Beyond T2 with three-electron density matrices: PF₂⁺ with P–F1 at 2.6 Å, (8e, 7o)

The model geometry is C2v, with these bond lengths in Å: each P–F 1.53. Angle: F1–P–F2 102°. From there P–F1 is set to 2.6 Å, the pieces moving rigidly. H is the Coulomb Hamiltonian of 8 electrons in the 7 natural orbitals of a ¹A′ CASSCF/def2-SVP solution, with 12 inner orbitals (11 a′, 1 a″) kept full. This finite model is defined by its integrals in double precision, and its lower bounds say nothing about the continuum.

Orbitals (Cs labels; main atomic weights; outer means beyond the valence shells):
1 (a″): F1 2pπ
2 (a′): σ(P–F2); F2 2p 76%, P 3p 19%
3 (a″): F2 2pπ
4 (a′): σ(P–F1); F1 2p 55%, P 3p 43%
5 (a′): σ*(P–F1); P 3p 52%, F1 2p 44%
6 (a″): partly outer
7 (a′): σ*(P–F2); P 3p 44%, F2 2p 12%, non-valence 32%

The determinant Φ with occupations |2222000⟩ lies at −538.7712 hartree. E is H's lowest singlet eigenvalue, in millihartree (mEh) from there, and −E will be called the correlation energy. How much of the gap that the two-electron conditions leave do the four three-electron conditions close, and which of them matter?

Energy bounds are rounded outwards (lower ones down, upper ones up). The gaps and percentages that follow come from the printed numbers.

⟨H⟩ is linear in the one- and two-electron density matrices (the moments), so its minimum under conditions that every state obeys is a lower bound, here certified in interval arithmetic. The minimizing moments are called the optimum. With annihilators a, occupations n = a†a and their total N, ⟨B†B⟩ ≥ 0 for any linear combination B of monomials aa (D), a†a† (Q) or a†a (G). For aaa (T1) or a†aa (T2), the three-electron terms cancel in ⟨B†B + BB†⟩ ≥ 0. The moments are spin-invariant, and obey the sum rules ⟨X(N − 8)⟩ = ⟨XS_z⟩ = 0 for X = 1 or a†a.

Full CI (254 ¹A′ functions) gives a state Ψ with the leading weights |2222000⟩ 0.729, |2220200⟩ 0.247, |2112011⟩ 0.0079, |2202020⟩ 0.0051, |2022002⟩ 0.0043, |2110211⟩ 0.0027. Ψ proves E ≤ −199.5030 and is numerically exact, so a lower bound's gap to that is its own slack. With two-electron moments alone:
conditions | E ≥ | gap | gap over −E | seconds
DQG | −201.51 | 2.007 | 1.0% | 0.2
DQG+T1 | −200.475 | 0.972 | 0.49% | 0.3
DQG+T1+T2 | −199.7015 | 0.1985 | 0.099% | 2.4

T1 and T2 each ask only that a sum of two squares be positive. With three-electron moments as further unknowns, each square can be held positive alone: ⟨B†B⟩ ≥ 0 for B of type aaa (D3) and a†a†a† (Q3), which add up to T1, and a†aa (E3) and a†a†a (F3), which add up to T2. The sum rules, now also with X = a†a†aa, tie the 56 electron triples to the 28 pairs. The unknowns grow from 353 to 3,871, and the new conditions are matrices of these sizes, by spatial symmetry.
operators | a′ | a″
D3, Q3, spin 1/2 | 56 | 56
D3, Q3, spin 3/2 | 16 | 19
E3, F3, spin 1/2 | 172 | 171
E3, F3, spin 3/2 | 72 | 75

Each line below adds some of them to DQG+T1+T2. An eigenvalue is the least value of a condition's mean square over B with coefficients of norm 1, and the last column has those below −10⁻⁵ of the conditions left out, at the optimum found. That optimum is uncertified. Its three-electron moments do not enter ⟨H⟩ and need not be unique, so one violated inequality can sometimes be mended at no cost, even where the whole condition cannot.
added | E ≥ | gap over −E | share of the DQG+T1+T2 gap closed | seconds | eigenvalues
D3 and Q3 | −199.7015 | 0.099% | 0% | 47 | E3 −0.0025, F3 −0.0025
E3 | −199.5101 | 0.0036% | 96% | 46 | Q3 −0.00018, F3 −0.00021
F3 | −199.5072 | 0.0021% | 98% | 48 | D3 −0.00009, E3 −0.00016
E3 and F3 | −199.5043 | 0.00065% | 99.3% | 56 | –
all four | −199.5042 | 0.00060% | 99.4% | 58 | –

With D3 and Q3, the optimum violates F3, for example on orbitals 2 [σ(P–F2)], 3 [F2 2pπ], 4 [σ(P–F1)], 6 [partly outer] and 7 [σ*(P–F2)]. Take B₁ = a†₂↑a†₃↑a₇↓ and B₂ = a†₄↑a†₆↑a₄↓.
rounded mean of | Ψ | optimum
B₁†B₁ = (1−n₂↑)(1−n₃↑)n₇↓ = n₇↓ − n₂↑n₇↓ − n₃↑n₇↓ + n₂↑n₃↑n₇↓ | 0.0002 | 0.0002
B₂†B₂ = (1−n₄↑)n₄↓(1−n₆↑) | 0.0001 | 0.0001
B₁†B₂ = a†₇↓a₃↑a₂↑a†₄↑a†₆↑a₄↓ = a†₄↑a†₆↑a†₇↓a₄↓a₃↑a₂↑ | 0.0000 | −0.0006
In the last column the cross term's size exceeds the Cauchy–Schwarz limit √(0.0002×0.0001) = 0.0001. For B = B₁ + B₂, ⟨B†B⟩ = 0.0002 + 0.0001 − 2×0.0006 = −0.0009, against 0.0003 in Ψ. T2 lets this pass, because the optimum's ⟨BB†⟩ is about 0.98, which makes up for it. Imposing this 2×2 block alone gains next to nothing.

With E3, the optimum violates F3, for example on orbitals 2 [σ(P–F2)], 3 [F2 2pπ], 4 [σ(P–F1)], 5 [σ*(P–F1)], 6 [partly outer] and 7 [σ*(P–F2)]. Take B₁ = a†₆↑a†₇↑a₅↓, B₂ = a†₂↑a†₃↑a₅↓ and B₃ = a†₄↑a†₅↑a₃↓.
rounded mean of | Ψ | optimum
B₁†B₁ = n₅↓(1−n₆↑)(1−n₇↑) = n₅↓ − n₅↓n₆↑ − n₅↓n₇↑ + n₅↓n₆↑n₇↑ | 0.247700 | 0.247700
B₂†B₂ = (1−n₂↑)(1−n₃↑)n₅↓ | 0.000532 | 0.000513
B₃†B₃ = n₃↓(1−n₄↑)(1−n₅↑) | 0.000030 | 0.000027
B₁†B₂ = n₅↓a†₂↑a†₃↑a₇↑a₆↑ | −0.010938 | −0.010815
B₁†B₃ = a†₅↓a₇↑a₆↑a†₄↑a†₅↑a₃↓ = a†₄↑a†₅↑a†₅↓a₇↑a₆↑a₃↓ | 0.000000 | 0.000003
B₂†B₃ = a†₅↓a₃↑a₂↑a†₄↑a†₅↑a₃↓ = a†₄↑a†₅↑a†₅↓a₃↓a₃↑a₂↑ | 0.000000 | −0.000074
For B = B₁ + 18B₂ + 20B₃, the last column gives ⟨B†B⟩ = 0.247700 + 324×0.000513 + 400×0.000027 − 36×0.010815 + 40×0.000003 − 720×0.000074 = −0.017788, against 0.038300 in Ψ. T2 lets this pass, because the optimum's ⟨BB†⟩ is about 235, which makes up for it. Imposing this 3×3 block alone gains next to nothing.

The optima can be compared with Ψ. In this selection, n with no arrow counts both spins, and S is an orbital's spin.
rounded mean of | Ψ | all four | DQG+T1+T2 | DQG
n₁ | 2.000 | 2.000 | 2.000 | 1.998
n₂ | 1.977 | 1.977 | 1.977 | 1.975
n₃ | 1.975 | 1.975 | 1.975 | 1.973
n₄ | 1.494 | 1.494 | 1.494 | 1.495
n₅ | 0.507 | 0.507 | 0.507 | 0.508
n₆ | 0.025 | 0.025 | 0.025 | 0.026
n₇ | 0.023 | 0.023 | 0.024 | 0.025
a†₅↑a†₅↓a₄↓a₄↑ | −0.435 | −0.435 | −0.435 | −0.433
a†₆↑a†₆↓a₃↓a₃↑ | −0.082 | −0.082 | −0.083 | −0.084
a†₇↑a†₇↓a₂↓a₂↑ | −0.076 | −0.076 | −0.077 | −0.078
S₂·S₇ | −0.007 | −0.007 | −0.007 | −0.007
S₃·S₆ | −0.007 | −0.007 | −0.007 | −0.007

So −199.5042 ≤ E ≤ −199.5030. The three-electron conditions divide the gap by about 0.1985/0.0012 = 165, for 24 times the run time.